An organic radical with 11 nuclei, in a field

An electron spin 1/2 has H = 300 Sᶻ + Σ A S·I (model values, MHz) with 1 × ¹³C (I = 1/2, A = 30), 9 × ¹H (I = 1/2, A = 15) and 1 × ²H (I = 1, A = 4). Bound the lowest energy E at M = Sᶻ + Σ Iᶻ = −7/2, −1/2 and 3/2.

Bounds are rounded outwards (lower ones down, upper ones up), and the pieces' minima and the coefficients in Hψ/ψ are rounded down. Gains and percentages come from the printed bounds.

A star of bonds has no sign problem, so by Perron–Frobenius each group's total spin K is maximal in the lowest state, K = (1/2, 9/2, 1). Give each a piece A S·K + βSᶻ − μm, with m = Sᶻ + Kᶻ. These sum to H − μM if Σβ = 300 + 2μ, and then E ≥ μM + the sum of their minima. Their lower Breit–Rabi levels are −A/4 − μm − ½√(A²(K+½)² + 2Aβm + β²), or AK/2 ± β/2 − μm in the stretched states m = ±(K+½). With μ = 0, β = (135, 142, 23) gives E ≥ −76.647 − 107.226 − 13.817 = −197.69 at every M.

Barta's bound is E ≥ min Hψ/ψ for any ψ > 0, with the off-diagonal elements made negative. View a group as 2K qubits with n up, and take ψ = Π zⁿ. To the diagonal energy, flip-flops add −Σ|A|z(2K − n)/2 with the electron up, and −Σ|A|n/(2z) with it down.

M = −7/2. The basis state Sᶻ = −1/2, Kᶻ = (1/2, −5/2, −1) gives E ≤ −(300 + 30×1/2 − 15×5/2 − 4×1)/2 = −136.75. With μ = −8.6 the minima are:
  A = 30, β = 80, at m = 0: −7.5 − ½√(30² + 80²) ≥ −50.221
  A = 15, β = 206, at m = −3: −3.75 − 25.8 − ½√(75² − 18540 + 206²) ≥ −115.459
  A = 4, β = −3.2, at m = −3/2 (stretched): 2 + 1.6 − 12.9 ≥ −9.300
So E ≥ −50.221 − 115.459 − 9.300 + 30.1 = −144.88. With z = (5.47, 2.58, 1), Hψ/ψ is at least:
  electron up, Σn = 2: −153.45 + 97.05n₁ + 26.85n₂ + 4n₃, least at (0, 0, 2): −145.45
  electron down, Σn = 3: −106.75 − 17.743n₁ − 10.407n₂ − 4n₃, least at (1, 2, 0): −145.307
So E ≥ −145.45 by Barta. Diagonalizing 11 states certifies [−141.4485, −141.4484], with ⟨Kᶻ⟩ ≈ (0.43, −2.45, −1.00).

M = −1/2. The basis state Sᶻ = −1/2, Kᶻ = (1/2, 1/2, −1) gives E ≤ −(300 + 30×1/2 + 15×1/2 − 4×1)/2 = −159.25. With μ = −7 the minima are:
  A = 30, β = 82, at m = 0: −7.5 − ½√(30² + 82²) ≥ −51.158
  A = 15, β = 205, at m = 0: −3.75 − ½√(75² + 205²) ≥ −112.895
  A = 4, β = −1, at m = −3/2 (stretched): 2 + 0.5 − 10.5 ≥ −8.000
So E ≥ −51.158 − 112.895 − 8.000 + 3.5 = −168.553. With z = (5.4, 4.9, 1), Hψ/ψ is at least:
  electron up, Σn = 5: −309 + 96n₁ + 44.25n₂ + 4n₃, least at (0, 3, 2): −168.25
  electron down, Σn = 6: −106.75 − 17.778n₁ − 9.031n₂ − 4n₃, least at (1, 5, 0): −169.683
So E ≥ −169.683 by Barta. Diagonalizing 12 states certifies [−164.8122, −164.8121], with ⟨Kᶻ⟩ ≈ (0.45, 0.52, −1.00).

M = 3/2. The basis state Sᶻ = −1/2, Kᶻ = (1/2, 5/2, −1) gives E ≤ −(300 + 30×1/2 + 15×5/2 − 4×1)/2 = −174.25. With μ = −6 the minima are:
  A = 30, β = 101, at m = 0: −7.5 − ½√(30² + 101²) ≥ −60.181
  A = 15, β = 187, at m = 3: −3.75 + 18 − ½√(75² + 16830 + 187²) ≥ −105.567
  A = 4, β = 0, at m = −3/2 (stretched): 2 + 0 − 9 ≥ −7.000
So E ≥ −60.181 − 105.567 − 7.000 − 9 = −181.748. With z = (6.1, 8, 1), Hψ/ψ is at least:
  electron up, Σn = 7: −528.75 + 106.5n₁ + 67.5n₂ + 4n₃, least at (0, 5, 2): −183.25
  electron down, Σn = 8: −106.75 − 17.46n₁ − 8.438n₂ − 4n₃, least at (1, 7, 0): −183.276
So E ≥ −183.276 by Barta. Diagonalizing 12 states certifies [−178.5514, −178.5513], with ⟨Kᶻ⟩ ≈ (0.48, 2.51, −1.00).

Each bound's distance from the upper end of E's enclosure, relative to that end's gain below the basis state. The last two bounds optimize a log ψ that is quadratic in the n's:
M | gain | pieces | Barta | quadratic, lower | quadratic, upper
−7/2 | 4.6984 | 73% | 85% | −141.4521 (0.079%) | −141.4482 (<0.01%)
−1/2 | 5.5621 | 67% | 88% | −164.8208 (0.16%) | −164.8117 (<0.01%)
3/2 | 4.3013 | 74% | 110% | −178.570 (0.43%) | −178.5506 (0.016%)